Ring puckering of 2,3-dihydro-1H-silole

Let x measure the puckering of the five-membered ring in 2,3-dihydro-1H-silole (SMILES C1=C[SiH2]CC1), as mass-weighted distance from planarity along a relaxed path, in units of 1.9 √u Å. In cm⁻¹, on the whole line,

H = −4.67 d²/dx² + V, V = −244.8x² + 315.3x⁴.

V was fitted to MP2/def2-TZVP energies for |x| ≤ 1.2 (rms error 3 cm⁻¹); the rounded numbers define H. Bound the lowest even and odd levels, E₀ and E₁, and their difference δ. All claims are about this model, not about experiment.

Bounds, including derived ones and any figure marked "at most", are rounded outwards (lower ones down, upper ones up). Widths, ratios and the percentage come from the printed numbers.

V has minima of −47.52 at x = ±0.623, with harmonic quantum 95.63. A tangent to V as a function of x² is an oscillator that lies under it:

V ≈ −50.45 + 7.44x² + 315.3(x² − 0.4)².

Dropping the last term gives E₀ ≥ −44.6, from −50.45 + √(4.67·7.44). That falls short of the best upper bound below by 91% of the zero-point energy, 33.41. The tangent at x² = 0.47 gives E₁ ≥ −23.1, from −69.65 + 3√(4.67·51.582).

Bazley and Fox keep part of what was dropped: R² ≥ RPR for any projector P. For that take

V = −709.425 + 701.1x² + 315.3(x² − 1.5)².

Its oscillator has states |n⟩ at −709.425 + 57.2201(2n + 1), and R = x² − 1.5 has ⟨n|R|n⟩ = 0.04081(2n + 1) − 1.5 and ⟨n + 2|R|n⟩ = 0.04081√((n + 1)(n + 2)). The rest of V is 315.3R². With P on the first N states of a given parity, only finitely many levels move. For N = 1, R|0⟩ = −1.459|0⟩ + 0.05771|2⟩, so the even block is

[19.15, −26.55; −26.55, −422.27],

with lowest eigenvalue at least −423.9; the first unmoved even level is −194.4. The smaller of the two bounds E₀, and is still below the tangent bound. Upper ends in the table are Ritz values in the same N + 1 states.

N | E₀ | E₁ | δ | width/final δ | time
1 | [−424, −1] | [−311, 20] | [−310, 444] | 45 | 9 ms
2 | [−200, −11] | [−92, 6] | [−81, 206] | 17 | 7 ms
4 | [−14.24, −14.10] | [2.39, 2.62] | [16.49, 16.86] | 0.022 | 10 ms
6 | [−14.11042, −14.11014] | [2.60573, 2.60624] | [16.71587, 16.71666] | 4.7×10⁻⁵ | 10 ms
8 | [−14.1101757, −14.1101713] | [2.6062069, 2.6062104] | [16.716378, 16.716387] | 5.4×10⁻⁷ | 10 ms

The two brackets separate at N = 4. At N = 2 the lower bound on E₀ is off by at most 190 and the upper one by at most 3.2. The last row also gives E₂ in [59.20407, 59.20420] and E₃ in [118.34455, 118.34461]. Since E₀ < V(0) = 0, the ground state of 2,3-dihydro-1H-silole dips at planarity; the higher eigenvalues of the last row's matrices show that exactly 1 level lies below the barrier. The splitting is 501.14 to 501.15 GHz. E₃ − E₂ is 3.5 times δ.

With the same V and other masses, and R chosen afresh for each:

change | kinetic coefficient | N | E₀ | δ | lower end/16.716378
D for H throughout | 3.01 | 8 | [−18.0704, −18.0702] | [8.7454, 8.7456] | 0.523
T for H throughout | 2.23 | 10 | [−20.5962, −20.5961] | [5.1580, 5.1581] | 0.309

Gaps and ratios use the printed bounds unless stated. Intermediate decimals and uncertified values are each rounded from full precision. The final bounds are the row N = 8, and the worked block is the row N = 1.